Ising model on the edge-centred cubic lattice, with J₁, J₂, J₃ and h

The infinite edge-centred cubic lattice consists of the integer points (x, y, z) with no odd coordinate (type A) or one (type B), with metric R² = x² + y² + z². Each site has a spin σ = ±1, and H = Σ J σᵢσⱼ − Σ h σᵢ, counting each pair once, with couplings labelled by symmetry class.

class | R² | example | pairs per site
1 | 1 | (0,0,0) to (1,0,0), A–B | 3/2
2 | 2 | (1,0,0) to (0,1,0), B–B | 3
3 | 4 | (0,1,0) to (2,1,0), B–B, no site at its midpoint | 3/2

Bound the ground-state energy per site, E₀, for (J₁, J₂, J₃, h) = (−6, 2, 1, 5), (12, 9, 2, 6), (8, 4, 2, 25) and (4, 3, 1, 11).

With spatial averages M = ⟨σ⟩ and C = ⟨σᵢσⱼ⟩, the energy per site is E = (3/2)J₁C₁ + 3J₂C₂ + (3/2)J₃C₃ − (1/4)hM_A − (3/4)hM_B. An inequality that holds in every state of a small cluster can be averaged over all the cluster's symmetry images. That makes it a linear constraint on these moments in any configuration, periodic or not. Below, a, b, c, … are the values on a cluster's sites, in order, and brackets give the classes of their pairs. Each step adds a constraint that the last optimum violates, and minimizes E again. The steps were picked from a wider search, with the final certificate known.

For (−6, 2, 1, 5), E = −(5/4)M_A − (15/4)M_B − 9C₁ + 6C₂ + (3/2)C₃. Term by term, E ≥ −43/2 at the moments (M_A, M_B, C₁, C₂, C₃) = (1, 1, 1, −1, −1).
On the pair a (1,0,0), b (0,1,0) [types BB; in class 2], L₁ = ⟨(1−a)(1−b)⟩ = 1 − 2M_B + C₂ ≥ 0. It was −2 at the last optimum; now linear programming gives E ≥ −71/4 at (1, 0, 1, −1, −1).
On (0,0,0), (1,0,0) [types AB; in class 1], L₂ = ⟨(1−a)(1+b)⟩ = 1 − M_A + M_B − C₁ ≥ 0. It was −1; now E ≥ −33/2 at (0, 0, 1, −1, −1).
On the right triangle a (0,0,0), b (1,0,0), c (0,1,0) [types ABB; ab, ac in class 1; bc in 2], ⟨(b+c−a)²⟩ = 3 − 4C₁ + 2C₂ ≥ 1, as the sum is odd, so L₃ = 1 − 2C₁ + C₂ ≥ 0. It was −2; now E ≥ −19/2 at (1, 1, 1, 1, −1).
On (0,1,0), (2,1,0) [types BB; in class 3], L₄ = ⟨(1−a)(1−b)⟩ = 1 − 2M_B + C₃ ≥ 0. It was −2; now E ≥ −35/4 at (1, 0, 0, −1, −1).
On (1,0,0), (0,1,0), (0,0,1) [types BBB; all pairs in class 2], (a+b+c)² ≥ 1 gives L₅ = 1 + 3C₂ ≥ 0. It was −2; now E ≥ −8 at (1, 1/3, 1/3, −1/3, −1/3).
On the square a (1,0,0), b (0,1,0), c (2,1,0), d (1,2,0) [types BBBB; ab, ac, bd, cd in 2; ad, bc in 3], ⟨(a+b+c+d−1)²⟩ = 5 − 8M_B + 8C₂ + 4C₃ ≥ 1, so L₆ = 1 − 2M_B + 2C₂ + C₃ ≥ 0. It was −2/3; now E ≥ −61/8 at (1, 1/2, 1/2, 0, 0).
The certificate is E + 61/8 = (3/8)L₁ + (9/2)L₃ + (15/16)L₄ + (9/16)L₆ + (5/4)(1 − M_A), in which no term is negative. From above, a search of periodic cells suggests σ = −1 only at (1,2,0), (3,2,0), (0,0,1), (2,1,2), (2,3,2), (0,0,3), with periods (4,0,0), (0,4,0), (0,0,4) (32-site cell). Per cell 12 of 48, 48 of 96 and 24 of 48 pairs are antiparallel, which matches the optimum, so E₀ = −61/8.
Relative to the ordering energy (a uniformly random configuration’s energy minus this one’s), 61/8, the gap went 182%, 133%, 116%, 25%, 15%, 4.9%, 0, and dropping one constraint reopens it to 4.9% (L₁), 60% (L₃), 25% (L₄) or 4.9% (L₆). For general couplings the multipliers are (3h − 12J₃)/8 on L₁, −3J₁/4 on L₃, (12J₃ + 3h − 6J₁ − 24J₂)/16 on L₄, (6J₁ + 24J₂ + 12J₃ − 3h)/16 on L₆ and h/4 on (1 − M_A). Varying h alone, the proof holds for 4 ≤ h ≤ 8. Above 8 the structure is beaten by σ = +1 everywhere, with moments (1, 1, 1, 1, 1).

For (12, 9, 2, 6), E = −(3/2)M_A − (9/2)M_B + 18C₁ + 27C₂ + 3C₃. With L₁ to L₆, E ≥ −30 at (1, −1/3, −1, −1/3, −1).
On the sites of L₂, L₇ = ⟨(1−a)(1−b)⟩ = 1 − M_A − M_B + C₁ ≥ 0. It was −2/3; now E ≥ −29 at (1/3, −1/3, −1, −1/3, −1).
On the sites of L₃, (a+b+c)² ≥ 1 gives L₈ = 1 + 2C₁ + C₂ ≥ 0. It was −4/3; now E ≥ −18 at (1, −1/3, −1/3, −1/3, −1).
On (1,0,0), (0,1,0), (2,1,0) [types BBB; ab, ac in 2; bc in 3], (a+b+c)² ≥ 1 gives L₉ = 1 + 2C₂ + C₃ ≥ 0. It was −2/3; now E ≥ −17 at (2/3, 0, −1/3, −1/3, −1/3).
On the tetrahedron a (0,0,0), b (1,0,0), c (0,1,0), d (0,0,1) [types ABBB; ab, ac, ad in 1; bc, bd, cd in 2], ⟨(a+b+c+d−1)²⟩ = 5 − 2M_A − 6M_B + 6C₁ + 6C₂ ≥ 1, so L₁₀ = 2 − M_A − 3M_B + 3C₁ + 3C₂ ≥ 0. It was −2/3; now E ≥ −16 at (1, −1/3, −1/3, −1/3, −1/3).
The certificate is E + 16 = (13/4)L₅ + (27/4)L₈ + 3L₉ + (3/2)L₁₀. Take σ = −1 only at (0,0,0), (0,2,0), (1,2,0), (0,0,1), (0,1,2), (1,2,2), (0,3,2), (0,0,3), with periods (2,0,2), (2,0,−2), (0,4,0) (16-site cell). Per cell 16 of 24, 32 of 48 and 16 of 24 pairs are antiparallel, and the moments are (0, 0, −1/3, −1/3, −1/3), so E₀ = −16.
Relative to the ordering energy, 16, the gap went 88%, 81%, 13%, 6.3%, 0, and dropping one constraint reopens it to 41% (L₅), 56% (L₈), 13% (L₉) or 6.3% (L₁₀). The simpler choice of σ = −1 only where x + z ≡ 1 mod 2 (4-site cell) has moments (1, −1/3, −1/3, −1/3, 1), so the certificate's nonzero term is L₉ = 4/3, and it lies 3·(4/3) = 4 above the lower bound.

For (8, 4, 2, 25), E = −(25/4)M_A − (75/4)M_B + 12C₁ + 12C₂ + 3C₃. With L₁ to L₁₀, E ≥ −25/2 at (1/2, 1/2, 0, 0, 0).
The certificate is E + 25/2 = (3/8)L₁ + (3/2)L₄ + (3/2)L₆ + (27/8)L₇ + (23/8)L₁₀. Take σ = −1 only at (0,0,0), (2,1,0), (2,3,0), (0,2,1), (1,0,2), (3,0,2), (2,2,2), (0,2,3), with periods (4,0,0), (0,4,0), (0,0,4) (32-site cell). Per cell 24 of 48, 48 of 96 and 24 of 48 pairs are antiparallel, which matches the optimum, so E₀ = −25/2.
Relative to the ordering energy, 25/2, dropping one constraint reopens the gap to 3.0% (L₁), 24% (L₄), 8.0% (L₆), 12% (L₇) or 23% (L₁₀). For general couplings the multipliers are (3h − 6J₁ − 12J₃)/8 on L₁, (3J₁ − 6J₂ + 3J₃)/4 on L₄, (6J₂ + 3J₃ − 3J₁)/4 on L₆, (3h − 6J₁)/8 on L₇ and (6J₁ − h)/8 on L₁₀. Varying h alone, the proof holds for 24 ≤ h ≤ 48. Below 24 the structure is beaten by σ = −1 only at (0,0,0), (2,1,0), (1,2,0), (2,0,1), (0,2,1), (1,0,2), (0,1,2), with periods (2,2,2), (2,−2,2), (−2,2,2) (16-site cell), with moments (1/2, 0, −1/2, 0, −1).

For (4, 3, 1, 11), E = −(11/4)M_A − (33/4)M_B + 6C₁ + 9C₂ + (3/2)C₃. With L₁ to L₁₀, E ≥ −25/4 at (1, 0, 0, −1/3, −1/3).
The certificate is E + 25/4 = (3/8)L₅ + (9/8)L₆ + (9/8)L₇ + (3/8)L₉ + (13/8)L₁₀. Take σ = −1 only at (0,1,0), (0,3,0), (0,0,1), (1,0,2), (1,2,2), (0,0,3), with periods (2,2,0), (2,−2,0), (2,0,4) (16-site cell). Per cell 12 of 24, 32 of 48 and 16 of 24 pairs are antiparallel, which matches the optimum, so E₀ = −25/4.
Relative to the ordering energy, 25/4, dropping one constraint reopens the gap to 12% (L₆), 4.0% (L₉) or 31% (L₁₀). Dropping just L₅ or L₇ costs nothing. As M_B = −(1/2)L₆ + (1/2)L₉, any configuration within ε of E₀ has −(4/9)ε ≤ M_B ≤ (4/3)ε.

The searches whose results were kept took 0.7 s.